Three qubits on a triangle with YY coupling, and one mode with transverse coupling

With Pauli matrices X, Y, Z and an untruncated oscillator a, in units of a's quantum,
H = Z₁ + Z₂ + 2Z₃ + 0.5(Y₁Y₂ + Y₁Y₃ + Y₂Y₃) + a†a + 0.4X₂(a + a†).
Bound the ground energy E from below, by sums of squares and by constraints on the ground state's moments.

Bounds are rounded outwards (lower ones down, upper ones up). Gaps and percentages come from the printed numbers, unless stated otherwise.

H is real and commutes with Z₁Z₂Z₃(−1)^(a†a). A Ritz state with up to 6 quanta gives E ≤ −4.17343467, which is S ≈ 0.0534 below the uncoupled level at −4.120. Dropping the square A†A with A = 0.4X₂ + a leaves −0.16 + Z₁ + Z₂ + 2Z₃ + 0.5(Y₁Y₂ + Y₁Y₃ + Y₂Y₃), so E ≥ −4.2801, a gap of 2.0 S.

Any other squares A†A may be dropped too, if what remains acts on the qubits alone. Letting A combine a, a† and qubit operators of the same symmetry gives −4.1748, closing 99% of that gap. Further terms in A, the best pair first, with the runners-up in brackets:
Z₂Z₃a and Z₂Z₃a†: −4.173477, 99.96% closed (in their place, the pair with Z₁Z₂Z₃a would reach about −4.173477 and that with Z₁Z₂a −4.173477).

Pruned and rounded, such a certificate is H = R + Σ Qᵢⱼvᵢ†vⱼ, with Q positive semidefinite and given by its lower triangle:
v = (X₂, iY₂, iY₁Z₂Z₃, iZ₁Z₂Y₃, a, a†, Z₂Z₃a),
Q = [0.557; −0.5, 0.466; −0.105, 0.097, 0.021; −0.063, 0.059, 0.012, 0.008; 0.268, −0.127, −0.027, −0.016, 0.962; 0.132, −0.127, −0.027, −0.016, 0, 0.037; 0, 0, 0, 0, 0, 0, 0.001].
Expanding reproduces H's terms with oscillators, here up to adjoints:
X₂a: 0.268 + 0.132 = 0.4
a†a: 0.962 + 0.037 + 0.001 = 1
iY₂a: 0.127 − 0.127 = 0
iY₁Z₂Z₃a: 0.027 − 0.027 = 0
iZ₁Z₂Y₃a: 0.016 − 0.016 = 0
What remains is R = −1.089 + Z₁ + 2Z₃ + 0.5(Y₁Y₂ + Y₁Y₃ + Y₂Y₃) − 0.024X₁X₃ + 0.21Y₁Y₂Z₃ + 0.126Z₁Y₂Y₃, whose lowest eigenvalue gives E ≥ −4.18. This short version closes 94% of the first gap.

Allowing every A that is linear in the oscillator is the same as minimizing ⟨H⟩ over moments of degree 2 with all ⟨A†A⟩ ≥ 0, and gives −4.173450. An eigenstate also has ⟨[H, O]⟩ = 0, which that optimum violates. Of the most violated cases, these four gain most, with shares from unrounded bounds:
[H, X₁X₂a²] = −0.8X₁a − 2X₁X₂a² + 2i(X₁Y₂a² + Y₁X₂a²) − i(X₁Z₂Y₃a² + Z₁X₂Y₃a²) has the mean −0.015. Imposed alone, it closes 65% of what is left.
[H, X₁X₂Z₃a²] = −0.8X₁Z₃a − 2X₁X₂Z₃a² + 2i(X₁Y₂Z₃a² + Y₁X₂Z₃a²) has the mean 0.014. Imposed alone, it closes 64% of what is left.
[H, iY₁X₂Z₃a²] = −0.8iY₁Z₃a − X₂X₃a² + Z₂Z₃a² + 2(X₁X₂Z₃a² − Y₁Y₂Z₃a²) − 2iY₁X₂Z₃a² has the mean −0.015. Imposed alone, it closes 63% of what is left.
[H, iY₁X₂a²] = −0.8iY₁a + Z₂a² + 2(X₁X₂a² − Y₁Y₂a²) − 2iY₁X₂a² + Y₁Z₂Y₃a² has the mean 0.013. Imposed alone, it closes 60% of what is left.
A ground state has ⟨O†[H, O]⟩ ≥ 0 as well, since O cannot lower its energy. One case limits the fourth moment:
O = a²: ⟨0.8X₂a†²a + 2a†²a²⟩ ≤ 0.

In the table O runs over the products whose commutator fits the degree, and ⟨Oᵢ†[H, Oⱼ]⟩ is a positive matrix. A row keeps the bound from a subset of its constraints if that came out higher.
constraints | moments | lower bound | gap/S | time
degree 2: squares | 103 | −4.173450 | 2.9e-4 | 20 ms
and [H, O] | 103 | −4.17343468* | 1.9e-7 | 40 ms
and O†[H, O] | 103 | −4.17343468* | 1.9e-7 | 0.2 s
degree 4: squares alone | 251 | −4.173450 | 2.9e-4 | 0.1 s
and O†[H, O] for O = a² | 251 | −4.17343469 | 3.7e-7 | 0.1 s
and [H, O] | 251 | −4.17343468* | 1.9e-7 | 0.2 s
and O†[H, O] | 251 | −4.17343468* | 1.9e-7 | 3 s
*Proved, but the solver was too inaccurate to tell whether these constraints give more.
Squares of degree 4 alone gain nothing, as their quartic terms cannot cancel. The solver's residuals are bounded with the ground state's ‖aᵏψ‖ ≤ 0.4ᵏ, which follows from taking those powers for O. Maximizing ⟨H⟩ under the last row's constraints gives E ≤ −4.1734346 with no trial state.

With ⟨H⟩ held below the Ritz bound, the sixth row encloses these moments of the equal mixture of ground states:
moment | first row's optimum (uncertified) | proved
⟨Z₁⟩ | −0.970 | [−0.9705, −0.9704]
⟨Z₂⟩ | −0.935 | [−0.9350, −0.9349]
⟨Z₃⟩ | −0.982 | [−0.9823, −0.9822]
⟨Y₁Y₂⟩ | −0.191 | [−0.1912, −0.1911]
⟨Y₁Y₃⟩ | −0.120 | [−0.1201, −0.1200]
⟨Y₂Y₃⟩ | −0.116 | [−0.1166, −0.1165]
⟨X₂a⟩ | −0.139 | [−0.1385, −0.1383]
⟨a²⟩ | 0.055 | [0.0553, 0.0554]
⟨a†a⟩ | 0.021 | [0.0210, 0.0211]